Building a superpotential for a string-breaking potential for bottomonium, one function at a time

In the continuum in three dimensions, H = −0.2∇² + V(r), in GeV and GeV⁻¹, for two quarks of mass 5, with V(r) = −0.5/r + (1 − e^(−0.2r)). Bound the lowest level E with ℓ = 0 and with ℓ = 1 by factorizing H. Errors are relative to the binding energy below V(∞) = 1.

Bounds are rounded outwards (lower ones down, upper ones up). Errors come from the printed numbers, unless stated otherwise.

For ℓ = 0 and any φ(r), let A = d/dr − 1/r + φ. On reduced radial functions H = 0.2A†A + L, where L = V + 0.2(φ′ + 2φ/r − φ²), so E ≥ inf L (Barta), as A†A ≥ 0. If the solution of Au = 0 has a finite norm and energy, it gives the upper bound ⟨L⟩. Maximizing inf L is a convex problem. Of 27 candidate terms, each step adds the one that does best and can be rounded and proved in interval arithmetic, with near ties going to the shorter formula. A few of the others, picked by rank, are compared with it, using unrounded and uncertified optima. The tables give each step's bounds, L at a few radii, and the time to round and prove the lower bound. Errors are measured from the middle of the node count's interval.

1. Alone, a constant leaves an error of 4.5%. Using 1/(2 + r) instead would make it 3.3 times as large, and using e^(−0.5r) instead would make it 3.9 times as large. With φ = 1.5, L = 0.1/r + 0.55 − e^(−0.2r) ≥ −0.178, tightest at r ≈ 0.76. Here u = r exp(−1.5r).
2. Adding r/√(4 + r²) removes 94% of the error. That gain would be 98% as large with e^(−0.5r), 76% with r e^(−0.25r²) and under 1% with 1/r. With φ = 1.254 + 0.56r/√(4 + r²), L = 0.0016/r + 0.6854968 − e^(−0.2r) + 0.336/√(4 + r²) − 0.280896r/√(4 + r²) − 0.06272r²/(4 + r²) − 0.112r²/(4 + r²)^(3/2) ≥ −0.1297, tightest at r ≈ 1.1. Here u = r exp(−1.254r − 0.56√(4 + r²)).
3. Adding r e^(−0.25r²) removes 75% of the error. That gain would be 71% as large with r/(4 + r²), 19% with e^(−r) and under 1% with 1/r. With φ = 1.26 + 0.7r/√(4 + r²) − 0.078r e^(−0.25r²), φ′ = 2.8/(4 + r²)^(3/2) + 0.039(r² − 2)e^(−0.25r²) and L ≥ −0.12756, tightest at r ≈ 0.41 and 1.4.
4. Adding r/√(0.25 + r²) removes 88% of the error. That gain would be 98% as large with 1/(1 + r). With φ = 1.2516 + 0.7094r/√(4 + r²) − 0.0921r e^(−0.25r²) + 0.01615r/√(0.25 + r²), φ′ = 2.8376/(4 + r²)^(3/2) + 0.04605(r² − 2)e^(−0.25r²) + 0.0323/(1 + 4r²)^(3/2) and L ≥ −0.126912, tightest at r ≈ 0.23, 0.96 and 2.0.

A validated node count gives −0.12682767 < E < −0.12682766.
step | lower | error | upper | error | L(0.1) | L(0.45) | L(0.88) | L(1.5) | L(3) | time
1 | −0.178 | 4.5% | −0.1239 | 0.26% | 0.570 | −0.142 | −0.175 | −0.124 | 0.035 | 5 ms
2 | −0.1297 | 0.25% | −0.12671 | 0.010% | −0.1252 | −0.1283 | −0.1291 | −0.1271 | −0.0682 | 30 ms
3 | −0.12756 | 0.065% | −0.1268247 | 0.00026% | −0.1086 | −0.12748 | −0.12709 | −0.12755 | −0.1163 | 50 ms
4 | −0.126912 | 0.0075% | −0.12682669 | 0.000087% | −0.125886 | −0.126895 | −0.126905 | −0.126855 | −0.12153 | 0.1 s

Refitting without one term multiplies the final unrounded error by ∞ (a constant), 160 (r/√(4 + r²)), 34 (r e^(−0.25r²)) and 8.7 (r/√(0.25 + r²)). At step 4 the dual optimum (uncertified), the lowest-energy distribution that these terms can't rule out, puts probabilities 0.143, 0.127, 0.573 and 0.157 at r ≈ 0.243, 0.564, 0.951 and 1.99. Its ⟨r⟩ ≈ 0.964 and ⟨V⟩ ≈ −0.576 compare with the true 0.965 and −0.576.

For ℓ = 1, L = V + 0.2(φ′ + 4φ/r − φ²).

1. Alone, a constant leaves an error of 6.3%. Using 1/(5 + r) instead would make it 1.8 times as large, and using e^(−0.2r) instead would make it 2.1 times as large. With φ = 1.2, L = 0.46/r + 0.712 − e^(−0.2r) ≥ 0.269, tightest at r ≈ 1.8. Here u = r² exp(−1.2r).
2. Adding r/(25 + r²) removes 94% of the error. That gain would be 95% as large with r e^(−0.04r²). With φ = 0.67 + 7.17r/(25 + r²), L = 0.036/r + 0.91022 − e^(−0.2r) + 7.17/(25 + r²) − 1.92156r/(25 + r²) − 13.14978r²/(25 + r²)² ≥ 0.3095, tightest at r ≈ 0.89 and 2.4. Here u = r² (25 + r²)^(−3.585) exp(−0.67r).
3. Adding 1/(5 + r) removes 70% of the error. That gain would be 97% as large with r e^(−0.04r²). With φ = 1.85 + 2.6r/(25 + r²) − 6.019/(5 + r), L = 0.98/r + 0.3155 − e^(−0.2r) − 4.8152/(r(5 + r)) + 4.45406/(5 + r) + 2.6/(25 + r²) − 1.924r/(25 + r²) − 6.0418722/(5 + r)² + 6.25976r/((5 + r)(25 + r²)) − 2.392r²/(25 + r²)² ≥ 0.31133, tightest at r ≈ 0.99 and 2.4.

A validated node count gives 0.3121056 < E < 0.3121057.
step | lower | error | upper | error | L(0.5) | L(1.2) | L(2) | L(2.9) | L(5) | time
1 | 0.269 | 6.3% | 0.3179 | 0.84% | 0.727 | 0.309 | 0.272 | 0.311 | 0.436 | 5 ms
2 | 0.3095 | 0.38% | 0.31230 | 0.028% | 0.3181 | 0.3105 | 0.3101 | 0.3115 | 0.3693 | 20 ms
3 | 0.31133 | 0.11% | 0.312121 | 0.0022% | 0.31625 | 0.31146 | 0.31149 | 0.31192 | 0.3306 | 50 ms

At step 2 the dual optimum (uncertified), the lowest-energy distribution that these terms can't rule out, puts probabilities 0.22 and 0.78 at r ≈ 0.897 and 2.35. Its ⟨r⟩ ≈ 2.03 and ⟨V⟩ ≈ 0.0400 compare with the true 2.05 and 0.0372.

These factorizations alone put the excitation energy between 0.43815 and 0.43904.